Weighted clusters for a compass–Γ-type model on an eight-coordinated trigonal net, K = (1, 1), Γ = −0.3

Spins 1/2 with Pauli matrices σ = (X, Y, Z) sit on an infinite eight-coordinated trigonal net. Its 3D cell has three sites (A1 to A3), and A2(−1,1,0) is A2 shifted by (−1,1,0) cells. Each cell's twelve bonds form two symmetry classes:
class 1, K₁ = 1: x-bonds A1–A2(−1,1,0), A1–A3(0,1,−1), A2–A3(1,0,−1); y-bonds A1–A2, A1–A3, A2–A3 (making sheets)
class 2, K₂ = 1: z-bonds A1–A1(1,0,0), A1–A1(0,0,1), A2–A2(0,1,0), A2–A2(0,0,1), A3–A3(1,0,0), A3–A3(0,1,0) (making sheets)
H = Σ K σᵞᵢσᵞⱼ + Γ Σ (σᵅᵢσᵝⱼ + σᵝᵢσᵅⱼ) counts each bond once, with Γ = −0.3. Here γ is the bond's own axis, and α and β are the other two. Bound the ground-state energy per site, e.

Bounds are rounded outwards (lower ones down, upper ones up). Unless stated otherwise, gaps and percentages come from the printed numbers.

Let k₁, k₂ be the means of ⟨σᵞσᵞ⟩ over each class and g₁, g₂ those of ⟨σᵅσᵝ + σᵝσᵅ⟩ over each class. Then e = 2k₁ + 2k₂ − 0.6 g₁ − 0.6 g₂. A symmetry that permutes the bonds' axes permutes X, Y and Z with them, by a rotation that includes time reversal if the permutation is odd. One bond is diagonal in Bell states, with levels −1, −1, 1.6, 0.4. Term by term, e ≥ −4 × 1 = −4.0000.

Any state bounds e from above. These repeat a unit along the given cell vectors, perhaps with commuting or disjoint gates on top, so that interval arithmetic can evaluate them on the infinite lattice.
optimized unit | repeated by | e ≤
twelve unentangled spins | (1,1,−1) (1,−1,1) (1,−1,−1) | −2.0380
twelve spins with 48 commuting gates exp(−iθSᶻSᶻ), one a bond, in local axes | (1,1,−1) (1,−1,1) (1,−1,−1) | −2.1375
one 12-site cluster | (1,1,−1) (1,−1,1) (1,−1,−1) | −2.0920
one 12-site cluster joined by three 4-site gates | (1,0,1) (1,0,−1) (0,2,0) | −2.1193

For Anderson's cluster bound, spread one cell's total couplings, 6 for k₁, 6 for k₂, −1.8 for g₁ and −1.8 for g₂, over the matching terms in a cluster, to make an operator W. Averaged over its symmetry copies, ⟨W⟩ = 3e in the ground state, so e ≥ λ/3 for its lowest eigenvalue λ. The weights can be tuned, and other terms added with weights that cancel over equivalent places, since neither changes that average. These are four of 28 clusters tried with tuned weights, each the best trade-off of bound and simplicity in its size range, except III, picked as a weaker contrast:
I, a class-1 triangle with three of its 18 neighbours: A1, A2, A3, A1(1,0,0), A2(0,1,0), A3(0,1,0)
II, a class-1 triangle with five of its 18 neighbours: A1, A2, A3, A1(1,0,0), A2(0,1,0), A3(0,1,0), A1(0,0,1), A2(0,0,1)
III, a square with four of its 22 neighbours: A1, A2, A2(0,0,1), A1(0,0,1), A1(1,0,0), A2(0,1,0), A1(1,0,1), A2(0,1,1)
IV, a square with seven of its 22 neighbours: A1, A2, A2(0,0,1), A1(0,0,1), A3, A3(1,0,0), A3(0,1,0), A1(1,0,0), A2(0,1,0), A1(1,−1,1), A2(−1,1,1)

The table has certified lower bounds on e, with the number of free weights in brackets. The gap is from a row's best bound to the best trial state's energy, relative to that energy's magnitude, 2.1375.
cluster | sites | bonds by class | equal weights | tuned weights | added pair terms | gap | seconds
I | 6 | 5+3 | −2.4761 | −2.4145 (12) | −2.3553 (108) | 10% | 2
II | 8 | 7+5 | −2.3826 | −2.3284 (20) | −2.2908 (225) | 7.2% | 21
III | 8 | 4+8 | −2.7048 | −2.6908 (4) | −2.6689 (25) | 25% | 0.7
IV | 11 | 13+6 | −2.3787 | −2.2665 (18) | not run | 6.0% | 11
On IV, tuned weights close 47% of the gap from −2.3787. The 6 sites of I beat the 8 of III by 0.3136.

Number the sites of I from 1 to 6. Each row's terms share its weight evenly.
for | terms | equal weight | mean in a ground state of that W | tuned weight
k₁ | 1–2 | 1.2 | −0.438 | 1.5
k₁ | 1–3 | 1.2 | −0.043 | 1.9
k₁ | 2–3 | 1.2 | −0.207 | 1.5
k₁ | 4–5 | 1.2 | −0.483 | 0.4
k₁ | 5–6 | 1.2 | −0.321 | 0.7
k₂ | 1–4 | 2 | −0.826 | 1.9
k₂ | 2–5 | 2 | −0.759 | 1.9
k₂ | 3–6 | 2 | −0.890 | 2.2
g₁ | 1–2 | −0.36 | 0.218 | −0.4
g₁ | 1–3 | −0.36 | 0.361 | −0.4
g₁ | 2–3 | −0.36 | 0.275 | −0.5
g₁ | 4–5 | −0.36 | 0.214 | −0.3
g₁ | 5–6 | −0.36 | 0.304 | −0.2
g₂ | 1–4 | −0.6 | 0.143 | −0.2
g₂ | 2–5 | −0.6 | 0.117 | −0.9
g₂ | 3–6 | −0.6 | 0.060 | −0.7
Equal weights let k₁ be −0.483 on 4–5 but −0.043 on the equivalent 1–3. Tuning gives these two terms the weights 0.40 and 1.9, and both means become −0.223 in a mixture of the tuned W's lowest states. With these rounded weights, interval Cholesky factorization proves W ≥ −7.2449, so e ≥ −2.4150. The table's −2.4145 comes from a separate certificate, with the weights tuned to seven decimals.

That optimum still tells apart operators that the lattice makes equivalent. Added terms equalize the sets (a), (b) and (c) in turn, each the best of up to four tried, using 18 of the 96 further free weights.
set | added terms | mean just before its turn | weight
(a) | X₁Z₅ | −0.250 | −0.32
(a) | Z₁Y₅ | −0.161 | 0.29
(a) | X₁Z₆ | −0.205 | −0.24
(a) | Z₁Y₆ | 0.128 | 0.43
(a) | X₂Z₄ | −0.175 | 0.01
(a) | Z₂Y₄ | −0.232 | −0.17
(b) | X₁X₂ | 0.182 | 0.13
(b) | X₁X₃ | 0.080 | 0.03
(b) | X₂X₃ | −0.051 | 0.23
(b) | Y₄Y₅ | 0.103 | −0.07
(b) | X₅X₆ | −0.074 | −0.32
(c) | Y₁Z₂ | 0.075 | −0.02
(c) | Z₁Y₂ | 0.005 | 0.04
(c) | Y₁Z₃ | 0.051 | 0.01
(c) | Z₁Y₃ | −0.001 | −0.01
(c) | Y₂Z₃ | −0.051 | −0.11
(c) | Z₂Y₃ | −0.099 | −0.16
(c) | X₄Z₅ | −0.006 | −0.02
(c) | Z₄X₅ | 0.058 | 0.09
(c) | Y₅Z₆ | 0.040 | 0.1
(c) | Z₅Y₆ | 0.029 | 0.08
The 16 earlier weights are now 1.59, 1.59, 1.57, 0.33, 0.92, 0.91, 2.81, 2.28, −0.56, −0.46, −0.29, −0.24, −0.25, 0.26, −0.99, −1.07. With this rounding, W ≥ −7.1059, so e ≥ −2.3687, a gain of 0.0463. With unrounded weights, the three steps bring 72%, 14% and 14% of the gain. The table's −2.3553 comes from a separate certificate, with all 108 free weights tuned to seven decimals.

The best lower bound is the table's entry for IV with tuned weights, whose certificate isn't printed. So −2.2665 ≤ e ≤ −2.1375, which is 0.0995 to 0.2285 below the unentangled state's −2.0380.
uncertified mean | optimum of cluster IV | best trial state | difference × coefficient in e
k₁ | −0.1671 | −0.0957 | 0.1428
k₂ | −0.8964 | −0.9451 | −0.0974
g₁ | 0.2201 | 0.0940 | 0.0757
g₂ | 0.0122 | −0.0008 | 0.0078
The last column adds up to 0.1289, which differs from cluster IV's gap of 0.1290 owing to rounding.

Retuning cluster II, without added terms, at other values of Γ gives these bounds, beside its uncertified means:
Γ | e ≥ | k₁ | k₂ | g₁ | g₂
−0.9 | −2.9211 | −0.21 | −0.55 | 0.49 | 0.29
−0.7 | −2.6578 | −0.22 | −0.72 | 0.42 | 0.15
−0.5 | −2.4628 | −0.22 | −0.81 | 0.34 | 0.07
−0.1 | −2.2519 | −0.22 | −0.90 | 0.09 | 0.02
0.1 | −2.2516 | −0.22 | −0.90 | −0.09 | −0.02
0.5 | −2.5232 | −0.17 | −0.78 | −0.47 | −0.15
Used as a trial state at another Γ, the original ground state has energy e + (2g₁ + 2g₂)(Γ + 0.3), which can't be below that row's bound. Since e ≤ −2.1375, Γ = 0.1 gives 2g₁ + 2g₂ ≥ (−2.2516 + 2.1375)/0.4 ≥ −0.286 and Γ = −0.7 gives 2g₁ + 2g₂ ≤ (−2.6578 + 2.1375)/(−0.4) ≤ 1.301.